The 2pσ level of NeF¹⁸⁺ at R = 0.8 bohr

An electron in ℝ³ has H = −½Δ − 10/r_A − 9/r_B in atomic units, with A and B fixed 0.8 apart. In ξ = (r_A+r_B)/0.8 and η = (r_B−r_A)/0.8, 2pσ has axial angular momentum m = 0, no node in ξ and one node in η. We enclose the 2pσ eigenvalue E.

Bounds are rounded outwards (lower ones down, upper ones up). Gaps and percentages come from the printed numbers, unless stated otherwise.

At R = 0 the level is the 2p state of charge 19, at −361/8. 1sσ and 2pσ never cross, so at large R they end at −50 (n = 1 on A) and −81/2 (n = 1 on B), 2pσ with parabolic numbers n₁ = 0, n₂ = 0. The multipole series −81/2 − 10/R estimates −53.000, without proof.

With E = −(25/8)p², 2r_Ar_B(H−E) splits into
X = −∂(ξ²−1)∂ + p²(ξ²−1) − 15.2ξ on ξ > 1 and Y = −∂(1−η²)∂ + p²(1−η²) − 0.8η on |η| < 1.
Let α be X's lowest eigenvalue, and β Y's second. Both grow with p, and they cancel at the p of 2pσ. So any p and λ with α ≥ λ ≥ −β prove E ≥ −(25/8)p², and the reverse inequalities prove the reverse.

For a lower bound take p = 4.14 and λ = −7.85, and put ν = 15.2/2p = 380/207 and x = 8.28(ξ−1). Expand in Laguerre functions, f = e^(−x/2) Σ cₖLₖ(x). X is the diagonal 16.56(k+1/2) − ν(ν−1) − 15.2, plus D†D with D = x d/dx + x/2 − 173/207. D†D is a sum of squares that link neighbouring k. Dropping the squares that reach k ≥ 2 can only lower X + 7.85. It leaves a diagonal tail ≥ 32.5 and this form, exact in the proof and rounded here:
−0.6042c₀² + 15.96c₁² + (0.8357c₀ + c₁)².
Gaussian elimination, here and below on the exact form, gives the pivots 0.0943 (c₀), 9.54 (c₁). Each negative one counts an eigenvalue under λ, and with no negative pivot, α ≥ −7.85.

On series Σ (2l+1)uₗPₗ(η) of Legendre polynomials, Y − 7.85 has the form Σ [(2l+1)(l²+l−8.65)uₗ² + 0.8(l+1)(uₗ−uₗ₊₁)² + 17.1396(l+1)(l+2)(uₗ−uₗ₊₂)²/(2l+3)]. Dropping the squares that reach l ≥ 7 leaves a tail ≥ 47.35 and this symmetric 7×7 band matrix:
l | diagonal | to l+1 | to l+2 | pivot
0 | 3.576 | −0.8 | −11.43 | 3.58
1 | 3.018 | −1.6 | −20.57 | 2.84
2 | 31.56 | −2.4 | −29.38 | −11.0
3 | 87.71 | −3.2 | −38.09 | 34.5
4 | 185.5 | −4 | −46.74 | 62.1
5 | 281.7 | −4.8 | – | 115
6 | 485.1 | – | – | 417
With one negative pivot, β ≥ 7.85 and E ≥ −(25/8)(4.14)² ≥ −53.6.

For an upper bound keep every square, but set the coefficients with k ≥ 2 or l ≥ 7 to zero, which can only raise α and β. At p = 4.1, λ = −7.85 and ν = 76/41, X + 7.85 gives
−0.7324c₀² + 15.67c₁² + (0.8537c₀ + c₁)² + (−0.1463c₁)²,
which is about −0.0036 at (c₀, c₁) = (1, 0), so α < −7.85. Y − 7.85 gives Σ [(2l+1)(l²+l−8.65)uₗ² + 0.8(l+1)(uₗ−uₗ₊₁)² + 16.81(l+1)(l+2)(uₗ−uₗ₊₂)²/(2l+3)]:
l | diagonal | to l+1 | to l+2 | pivot
0 | 3.357 | −0.8 | −11.21 | 3.36
1 | 2.622 | −1.6 | −20.17 | 2.43
2 | 30.77 | −2.4 | −28.82 | −14.1
3 | 86.58 | −3.2 | −37.36 | 20.4
4 | 184.0 | −4 | −45.85 | −24.6
5 | 335.3 | −4.8 | – | 967
6 | 552.6 | – | – | 574
With 2 negative pivots, β < 7.85 and E < −52.5.

Keeping N Laguerre and L Legendre terms, and tuning p, gives these bounds on E. The spreads are the distances between the two bounds on α, and on β, at the true p.
N | L | α spread | β spread | lower | upper | gap/(−E) | time
0 | 0 | – | – | −155 | none | – | 6 ms
2 | 3 | 6×10⁻⁵ | 5 | −95.4 | −47.7 | 90% | 10 ms
2 | 5 | 6×10⁻⁵ | 0.4 | −55.5 | −52.8 | 5.1% | 10 ms
2 | 7 | 6×10⁻⁵ | 0.007 | −53.120 | −53.080 | 0.075% | 7 ms
2 | 9 | 6×10⁻⁵ | 3×10⁻⁵ | −53.08335 | −53.08282 | 0.0010% | 6 ms
3 | 11 | 2×10⁻⁷ | 6×10⁻⁸ | −53.0828654 | −53.0828636 | 3.4×10⁻⁶% | 6 ms
The first row, with no squares, solves 2p + 7.6/p − 57.76/p² = 14. With long cuts but one whole group of squares omitted, the bound is −138 without p²(1−η²) (160% too low), −61.8 without 0.8(1−η) (16% too low) and −56.5 without D†D (6.4% too low). The estimate −53.000 was 0.16% too high.

Uncertified, the eigenfunctions of X and Y for 2pσ have ⟨ξ⟩ = 1.134, ⟨ξ²⟩ = 1.304, ⟨η⟩ = −0.850 and ⟨η²⟩ = 0.750. So ⟨1/r_A⟩ = (5/2)(1.134 − 0.850)/(1.304 − 0.750) = 1.28, ⟨1/r_B⟩ = (5/2)(1.134 + 0.850)/(1.304 − 0.750) = 8.95. Their unrounded values give ⟨−½Δ⟩ = 40.4 and, by the virial theorem, dE/dR = 16.

Changing the number of ξ nodes from 0, cuts that reach a gap of 0.01% before rounding give:
level | ξ, η nodes | p | N | L | E
2pσ | 0, 1 | 4.1 | 2 | 8 | [−53.086, −53.082]
3pσ | 1, 1 | 2.5 | 3 | 6 | [−19.010, −19.008]
4pσ | 2, 1 | 1.8 | 5 | 6 | [−10.440, −10.439]
5pσ | 3, 1 | 1.5 | 6 | 6 | [−6.6911, −6.6910]
6pσ | 4, 1 | 1.2 | 9 | 5 | [−4.6755, −4.6753]
Written as −361/(2(n−δ)²), their midpoints have the quantum defects δ ≈ 0.156, −0.081, −0.158, −0.194 and −0.213.